Three protons and three neutrons in the 0h11/2 shell with a delta force: bounds on the lowest I = 3, T = 0 level

Three protons and three neutrons occupy one j = 11/2 orbit, a finite basis of 24 states. In MeV,
H = −2 n₀ − 2.04 n₁ − 0.49 n₂ − 0.85 n₃ − 0.26 n₄ − 0.64 n₅ − 0.16 n₆ − 0.61 n₇ − 0.11 n₈ − 0.71 n₉ − 0.06 n₁₀ − 1.32 n₁₁,
where n_J counts the pairs of angular momentum J = 0, …, 11 (isospin 1 for even J, 0 for odd). The pair energies are those of an attractive contact force whose spin-triplet strength is 2 times its singlet strength, scaled and rounded. Bound E, the lowest of the 42 levels with total spin I = 3 and isospin T = 0.

Bounds are rounded outwards (lower ones down, upper ones up), and the certificate's collected terms down. Gaps and percentages come from the printed numbers.

⟨H⟩ depends only on the mean n_J ≥ 0, so minimizing it under any conditions that every state obeys bounds E from below. There are 6·5/2 = 15 pairs, so E ≥ 15·(−2.04) = −30.6. Written as a sum over pairs, T² fixes Y = n₀ + n₂ + n₄ + n₆ + n₈ + n₁₀ at T(T + 1)/2 + 3·6·4/8 = 9. Likewise I² fixes X = 2 n₁ + 6 n₂ + 12 n₃ + 20 n₄ + 30 n₅ + 42 n₆ + 56 n₇ + 72 n₈ + 90 n₉ + 110 n₁₀ + 132 n₁₁ at I(I + 1) + 6·4·j(j + 1) = 12 + 858 = 870. These sum rules give −24.55, at n₀ = 456/55, n₁₀ = 39/55 and n₁₁ = 6.

The square of the rank-k multipole operator (k = 2, …, 11) can't be negative. Recoupled into pairs, it is G_k = 6 + 2 Σ R_k(J) n_J ≥ 0, with R_k(J) = −12(−1)^J{11/2 11/2 J; 11/2 11/2 k} (a 6j symbol). The isovector one (k ≥ 1) is G′_k = 18 + 2 (Σ_(J even) − 3 Σ_(J odd)) R_k(J) n_J ≥ 0. The SO(5) quasi-spin Casimir gives n₀ = [(6 − v)(24 − v)/4 + t(t + 1)]/12 at seniority v and reduced isospin t. State counting allows (v, t) = (2, 0), (4, 1) and (6, 0), with n₀ = 11/6, 1 and 0, so n₀ ≤ 11/6.

Of these 22 inequalities the minimum violates nine. Each step imposes the violated one that raises the bound most. Only the closest runners-up are named, and bounds come from the unrounded minima.
1. Imposing n₀ ≤ 11/6 gives E ≥ −15.96, at n₀ = 11/6, n₁ ≈ 5.46, n₁₀ = 43/6 and n₁₁ ≈ 0.536. In its place, G₅ (which was −10) would give −18.98, G₉ (which was −11) would give −19.04 and G₇ (which was −11) would give −19.21.
2. G₃ = 6 − (6006 n₀ + 4998 n₁ + 3198 n₂ + 1006 n₃ − 1058 n₄ − 2450 n₅ − 2730 n₆ − 1722 n₇ + 294 n₈ + 2358 n₉ + 2574 n₁₀ − 2178 n₁₁)/3003 is −12.5 there. Imposing G₃ ≥ 0 gives E ≥ −14.88, at n₀ = 11/6, n₂ ≈ 6.53, n₆ ≈ 0.461, n₁₀ ≈ 0.177 and n₁₁ = 6. In its place, G₅ (which was −8.7) would give −15.22, G′₁₁ (which was −13) would give −15.27 and G′₂ (which was −11) would give −15.44.
3. G′₁ = 18 − (286 n₀ − 834 n₁ + 262 n₂ − 714 n₃ + 206 n₄ − 498 n₅ + 118 n₆ − 186 n₇ − 2 n₈ + 222 n₉ − 154 n₁₀ + 726 n₁₁)/143 is −28.3 there. Imposing G′₁ ≥ 0 gives E ≥ −14.84, at n₀ = 11/6, n₁ ≈ 1.94, n₂ ≈ 2.67, n₆ ≈ 2.64, n₁₀ ≈ 1.85 and n₁₁ ≈ 4.06. In its place, G₁₁ (which was −5.6) would give −14.85.
4. G′₂ = 18 + (10010 n₀ − 27510 n₁ + 7562 n₂ − 15990 n₃ + 2690 n₄ + 210 n₅ − 2590 n₆ + 13314 n₇ − 5110 n₈ + 12090 n₉ − 550 n₁₀ − 18150 n₁₁)/5005 is −1.26 there. Imposing G′₂ ≥ 0 gives E ≥ −14.68, at n₀ = 11/6, n₁ ≈ 1.86, n₂ ≈ 2.74, n₆ ≈ 2.54, n₇ ≈ 0.150, n₁₀ ≈ 1.89 and n₁₁ ≈ 3.99. In its place, G₅ (which was −2.3) would give −14.77.
5. G₅ = 6 − (14586 n₀ + 8466 n₁ − 102 n₂ − 5950 n₃ − 5695 n₄ − 307 n₅ + 4953 n₆ + 4269 n₇ − 2445 n₈ − 5625 n₉ + 4851 n₁₀ − 1089 n₁₁)/7293 is −2.26 there. Imposing G₅ ≥ 0 gives E ≥ −14.68, at n₀ = 11/6, n₁ ≈ 1.90, n₂ ≈ 1.97, n₄ ≈ 1.91, n₆ ≈ 1.19, n₇ ≈ 0.0780, n₁₀ ≈ 2.10 and n₁₁ ≈ 4.02.
Now all 22 hold. For a certificate, subtract the conditions with rounded multipliers, collect terms, and give all 15 pairs the lowest coefficient:
H ≥ H − 1.356 (11/6 − n₀) − 0.1891 G₃ − 0.04782 G′₁ − 0.1213 G′₂ − 0.001176 G₅ − 0.9343 (Y − 9) − 0.004318 (X − 870)
≥ 5.4935 − 1.3448 n₀ − 1.3448 n₁ − 1.3446 n₂ − 0.6907 n₃ − 1.3446 n₄ − 1.0955 n₅ − 1.3446 n₆ − 1.3445 n₇ − 1.2140 n₈ − 1.1699 n₉ − 1.3446 n₁₀ − 1.3447 n₁₁
≥ 5.4935 − 15·1.3448 ≥ −14.68.
Leaving out one group at a time, the linear program falls to −15.35 without seniority, to −15.10 without the odd-rank G_k and to −14.83 without the G′_k, and can spare the even-rank G_k.

Trial states in this sector bound E from above. One of greatest G₂, with n_J ≈ 0.50, 0.99, 2.67, 0.73, 2.27, 0.95, 0.52, 0.31, 0.05, 0.03, 2.99, 3.00, gives E ≤ −10.57. The best I = 3, T = 0 vector in 2,291 determinants (70 ms), with n_J ≈ 0.80, 1.65, 1.82, 0.32, 1.50, 0.46, 1.30, 0.45, 1.32, 0.61, 2.25, 2.50, gives E ≤ −11.32. The best vector's excess of 3.36 MeV over −14.68 comes from the certificate's terms (multiplier times value in the unrounded state), led by 1.356·1.04 for (11/6 − n₀) (42%), 0.04782·12.1 for G′₁ (17%), 0.1213·4.40 for G′₂ (16%), 0.1891·1.22 for G₃ (7%) and 0.6541·0.324 for n₃ (6%).

For O of the form a†a†a† (T1) or a†a†a (T2), the three-body terms of O†O + OO† ≥ 0 cancel, which leaves 61 matrix conditions on the n_J, of size ≤ 12. Step 5 violates 22, above all T2 at rank 7/2 and isospin 1/2. That one implies −25 n₀ − 60 n₁ + 43 n₂ + 4 n₃ + 40 n₄ + 41 n₅ − 7 n₆ + 23 n₇ + 17 n₈ + 82 n₉ − 6 n₁₀ − 16 n₁₁ ≥ 0, where step 5 has −82, and this cut alone gives −14.38. With all 61, a minimum (uncertified) has n_J ≈ 1.83, 1.21, 1.71, 0.38, 1.98, 0.44, 0.97, 0.19, 0.16, 0.47, 2.34, 3.31.
conditions | E ≥ | gap | time
sum rules | −24.55 | 320% | <1 ms
linear program | −14.68 | 81% | 5 ms
+ T1 | −14.68 | 81% | 30 ms
+ T2 | −13.24 | 46% | 0.1 s
Gaps to the upper bound are shares of the 4.14 MeV of binding below −7.18, the mean energy of all T = 0 states. So −13.24 ≤ E ≤ −11.32 MeV, with the lower bound from the T2 row, whose own certificate isn't printed.

Nearby spins have these numbers of levels, two lower bounds and upper bound.
I | levels | linear program | + T1, T2 | E ≤
0 | 1 | −12.24 | −10.45 | −6.44
1 | 22 | −14.72 | −13.28 | −11.73
2 | 19 | −13.58 | −12.47 | −10.65
3 | 42 | −14.68 | −13.24 | −11.32
4 | 37 | −13.52 | −12.42 | −10.31
5 | 53 | −14.60 | −13.15 | −10.90
6 | 49 | −13.42 | −12.32 | −10.06
7 | 61 | −14.49 | −13.03 | −10.81
The lowest T = 0 level lies at or below −11.73. Run on all 27 possible spins, listed or not, the linear program leaves I ≤ 19 for it, the least bound among the rest being −10.43 at I = 20. Adding T1 and T2 leaves 1 ≤ I ≤ 12, the least bound among the rest being −11.72 at I = 13.